Temple's bound with a proved gap for a 12-site piece of the triangular lattice in the Hubbard model

The sites, with one orbital each, lie on a triangular grid:

 1   2   3           4
   5   6   7   8   9
        10  11  12

The 20 nearest-neighbour bonds are 1–2–3, 5–6–7–8–9, 10–11–12, 1–5, 2–5, 2–6, 3–6, 3–7, 4–9, 6–10, 7–10, 7–11, 8–11, 8–12 and 9–12. The Hamiltonian is H = −t Σ hᵢⱼ + U Σ nᵢ↑nᵢ↓, where hᵢⱼ = Σσ (c†ᵢσ cⱼσ + h.c.) hops along a bond. Here t = 1 and U = 2, so energies are in units of t.

With six electrons and total spin 0, this finite lattice model has 15,730 multiplets, with energies E₀ ≤ E₁ ≤ …. We bound E₀ from both sides, using only products of the Hamiltonian with vectors.

Bounds are rounded outwards: lower ones (including Temple's ρ) down, and upper ones (the mean energies) up. Differences and percentages come from the printed numbers.

Temple's inequality says that a state with mean energy m and variance σ² gives E₀ ≥ m − σ²/(ρ − m), provided that m < ρ ≤ E₁. It follows from ⟨(H − E₀)(H − ρ)⟩ ≥ 0. A Ritz value for E₁ is an upper bound, so it can't serve as ρ. But the repulsion is positive, so no level Eⱼ falls as U grows, and at U = 0 all are known. The one-electron levels are −3.7721, −2.7917, −1.6431, −0.7032, −0.2504, 0.3894, 0.6165, 1, 1.3137, 1.7023, 2.0345 and 2.1040. Listing their occupations from the lowest up, the free singlets begin:

level | occupations | energy
E₀ | 222 | −16.4138
E₁ | 2211 | −15.4739
E₂ | 22101 | −15.0211
E₃ | 2202 | −14.5340
E₄ | 221001 | −14.3813
E₅ | 2121 | −14.3253

The free E₁ gives ρ = −15.474, but at U = 2 the best trial state has m = −15.089652, which is above it. So start from E₃ ≥ −14.534 and raise U in steps, with the start and the steps planned from the numerical low spectrum up to the final U. Eⱼ ≥ x means that at most j levels lie below x, so finding i of them in a window under x leaves at most j − i below the window, there and at all larger U. Residuals verify each value to 10⁻⁴ (0.2 s in all, without the planning).

U | known | eigenvalues found below that | conclusion
0.65 | E₃ ≥ −14.534 | −14.5386 | E₂ ≥ −14.539
1.3 | E₂ ≥ −14.539 | −14.5488 | E₁ ≥ −14.549

So ρ = −14.549 is valid at U = 2, whereas such a chain from E₂ is estimated to end near −15.05. The trial states are Lanczos vectors grown from the free ground singlet, which has Σ⟨nᵢ↑nᵢ↓⟩ = 0.0495 + 0.1027 + 0.0227 + 0.0082 + 0.0728 + 0.0764 + 0.1032 + 0.0774 + 0.1068 + 0.0546 + 0.0573 + 0.0731 = 0.8047, and so m ≈ −16.4138 + 2×0.8047. The tridiagonal matrix begins with −14.80, −6.50, −4.01, −2.31, −1.67 on its diagonal and 1.47, 2.75, 5.68, 6.11 beside it. Lehmann's bound is Temple's for the vector of the same Krylov space that makes it highest. Widths are shares of the 0.286 that m gains in all.

Lanczos steps | m ≥ E₀ | σ² | ρ − m | Temple | width | Lehmann | width
0 | −14.804 | 2.15 | 0.255 | −23.3 | 2971% | −23.3 | 2971%
1 | −15.055 | 0.217 | 0.506 | −15.49 | 152% | −15.45 | 138%
2 | −15.076 | 0.0667 | 0.527 | −15.21 | 47% | −15.171 | 33%
3 | −15.08387 | 0.02683 | 0.53487 | −15.135 | 18% | −15.116 | 11%
4 | −15.0866 | 0.0176 | 0.5376 | −15.120 | 12% | −15.102 | 5.4%
6 | −15.08896 | 0.00344 | 0.53996 | −15.0954 | 2.3% | −15.0921 | 1.1%
8 | −15.08946 | 0.000925 | 0.54046 | −15.0912 | 0.61% | −15.09020 | 0.26%
10 | −15.089608 | 0.000230 | 0.540608 | −15.09004 | 0.15% | −15.08979 | 0.064%
12 | −15.089642 | 0.000054 | 0.540642 | −15.089742 | 0.035% | −15.089687 | 0.016%
15 | −15.089652 | 0.0000088 | 0.540652 | −15.089669 | 0.0059% | −15.089659 | 0.0024%

Taking E₀ ≈ −15.089652, after one step the upper bound is off by 0.035 and Temple's by 0.40. The inequality allows the admixed states to sit at ρ, 0.541 above E₀, while their typical excitation energy σ²/(m − E₀) is 0.217/0.035 ≈ 6.2. The numerical E₁ ≈ −14.152 in place of ρ would narrow Temple's last bracket by a factor of 1.73. Temple's last bound is −15.089669, and Lehmann's best gives −15.089659 ≤ E₀ ≤ −15.089652. This singlet is nondegenerate, with the next at least 0.540652 higher.